Temple–Kato bounds from the top down for a quadratic-plus-quartic potential in three dimensions

A particle in three dimensions has H = −∇² + V with V = 2r⁴ + r²/2 (ħ²/2m = 1). E₀ < E₁ < … are its levels with angular momentum ℓ = 3. Starting from a crude lower bound on E₂, enclose E₁ and then E₀.

Bounds are rounded outwards (lower ones down, upper ones up). Gaps and percentages come from the rounded numbers as printed.

Writing ψ = r³Yf(r), with Y a spherical harmonic, makes f a radial function in 9 dimensions, with ∇²f = f″ + 8f′/r and weight r⁸.

The harmonic potential V₀ = 9r² has levels eₙ = 3(4n + 9). Since
  V − V₀ + 73/8 = 2r⁴ − 17r²/2 + 73/8 = 2(r² − 17/8)² + 3/32 ≥ 0
min–max gives E₂ ≥ 51 − 73/8 = 335/8.

Write η for a state's mean energy and σ² for its variance. For χ = (r² − 3/2)φ with φ = e^(−3r²/2), (H − 33)χ = (2r⁶ − 23r⁴/2 + 75r²/4 − 9)φ. Averaging over the normalized φ², ⟨rⁿ⁺²⟩/⟨rⁿ⟩ = (n + 9)/6, so ⟨r²⟩ = 3/2, ⟨r⁴⟩ = 11/4, ⟨r⁶⟩ = 143/24, ⟨r⁸⟩ = 715/48, ⟨r¹⁰⟩ = 12155/288 and ⟨r¹²⟩ = 230945/1728. Then
  ‖χ‖² = ⟨r⁴ − 3r² + 9/4⟩ = 11/4 − 9/2 + 9/4 = 1/2
  (χ, (H − 33)χ) = ⟨2r⁸ − 29r⁶/2 + 36r⁴ − 297r²/8 + 27/2⟩ = 715/24 − 4147/48 + 99 − 891/16 + 27/2 = 5/24
  ‖(H − 33)χ‖² = ⟨4r¹² − 46r¹⁰ + 829r⁸/4 − 1869r⁶/4 + 8937r⁴/16 − 675r²/2 + 81⟩ = 230945/432 − 279565/144 + 592735/192 − 89089/32 + 98307/64 − 2025/4 + 81 = 6133/864
so η₁ = 33 + (5/24)/(1/2) = 401/12 and σ₁² = (6133/864)/(1/2) − (5/12)² = 3029/216. As (H − E₁)(H − 335/8) ≥ 0, E₁ ≥ 401/12 − (3029/216)/(335/8 − 401/12) = 232093/7308 > 31.758.

Now E₁ ≥ 63/2 serves in Temple's inequality for the lowest level. For f = φ = e^(−3r²/2), (H − 27)f = (2r⁴ − 17r²/2)φ. With the same moments,
  (f, (H − 27)f) = ⟨2r⁴ − 17r²/2⟩ = 11/2 − 51/4 = −29/4
  ‖(H − 27)f‖² = ⟨4r⁸ − 34r⁶ + 289r⁴/4⟩ = 715/12 − 2431/12 + 3179/16 = 891/16
so η = 27 − 29/4 = 79/4 and σ² = 891/16 − (29/4)² = 25/8. Thus E₀ ≥ 79/4 − (25/8)/(63/2 − 79/4) = 3663/188 > 19.484.

Since E₀ ≤ 79/4, also (H − 79/4)(H − E₁) ≥ 0, and χ gives Kato's E₁ ≤ 401/12 + (3029/216)/(401/12 − 79/4) = 101675/2952 < 34.443.

So 19.484 ≤ E₀ ≤ 19.750, a gap of 1.4% of the height above the bottom of the well. Numerically (uncertified) E₀ ≈ 19.6069. On the same scale the lower bound misses it by 0.63%, and the upper by 0.73%. The interval 31.758 ≤ E₁ ≤ 34.443, around the numerical 33.0712, is 20% of the numerical spacing.